Inner projections for two anyons with statistics parameter 1/4 in a trap, with inverse-quartic repulsion

Two anyons in a plane gain the phase exp(iπα), α = 1/4, on exchange, and their wavefunction vanishes at contact. They have H = ½(p₁² + p₂² + r₁² + r₂²) + V in oscillator units, with V = 50/r⁴ at distance r. E is the lowest level with relative angular momentum −2 + α and an unexcited centre of mass.

Bounds are rounded outwards (lower ones down, upper ones up). Gaps come from the printed numbers.

Write the state as f(r) times the free r^(7/4) exp(−r²/4). On f, H = 15/4 + K + V, and means ⟨…⟩ have the weight r^(9/2) exp(−r²/2). Here Krᵏ = k rᵏ − k(k + 7/2) rᵏ⁻², so Kr = −(9/2)/r + r and Kr² = −11 + 2r². Its levels are 0, 2, 4, … ⟨Krᵏ⟩ = 0 and ⟨r⟩ = μ = √2 Γ(13/4)/Γ(11/4) ≈ 2.241535 give ⟨r⁻¹⟩ = (2/9)μ, ⟨r²⟩ = 11/2, ⟨r³⟩ = (13/2)μ, ⟨r⁴⟩ = 165/4, ⟨r⁵⟩ = (221/4)μ, ⟨r⁶⟩ = 3135/8, ⟨r⁷⟩ = (4641/8)μ and ⟨r⁸⟩ = 72105/16.

Schwarz's inequality gives V ≥ |g⟩⟨g|/⟨g²/V⟩ for any g. Choosing g = (K − ε)f makes this weaker repulsion solvable: it lifts as many of K's levels above ε as the quadratic form G = ⟨fg⟩ + ⟨g²/V⟩ has negative directions. Try f = 1, with Kf = 0 and 1/V = r⁴/50:
⟨r⁴f²⟩ = ⟨r⁴⟩ = 165/4.
So G = (33/40)ε² − ε, negative from 0 to 1.212. Hence E − 15/4 ≥ 1.212.

At ε = 1.589, one level must be lifted:
f = 1 − 0.13r − 0.69r²
g = 0.585/r + 6.001 + 0.07657r − 0.28359r²
⟨fg⟩ ≈ ⟨0.585/r + 5.92495 − 1.10721r − 4.43423r² − 0.0159666r³ + 0.195677r⁴⟩ ≈ −12.8147
⟨g²/V⟩ ≈ ⟨0.0068445r² + 0.140423r³ + 0.722032r⁴ + 0.0117439r⁵ − 0.0679557r⁶ − 0.000868579r⁷ + 0.00160847r⁸⟩ ≈ 12.8109.
G ≈ −0.0038 < 0, so E − 15/4 ≥ 1.589. Bazley's projection on 1, 2, 4, 8 and 16 of K's eigenfunctions gives 1.212, 1.589, 1.5954, 1.6022 and 1.604192.

Building f from the first n of 1, r, r², …, with Rayleigh–Ritz in the same, encloses E − 15/4. Gaps are relative to V's shift of this level, about 1.60.
n | lower | upper | gap | time
2 | 1.47 | 2.11 | 40% | 10 ms
3 | 1.589 | 1.611 | 1.4% | 10 ms
4 | 1.6026 | 1.6095 | 0.43% | 10 ms
6 | 1.60374 | 1.60464 | 0.056% | 20 ms
8 | 1.60414 | 1.60433 | 0.012% | 30 ms
12 | 1.6042126 | 1.6042206 | 0.00050% | 70 ms
16 | 1.60421757 | 1.60421798 | 2.6×10⁻⁵% | 0.10 s
24 | 1.6042177794 | 1.6042177860 | 4.1×10⁻⁷% | 0.22 s
So 5.3542177794 ≤ E ≤ 5.3542177860.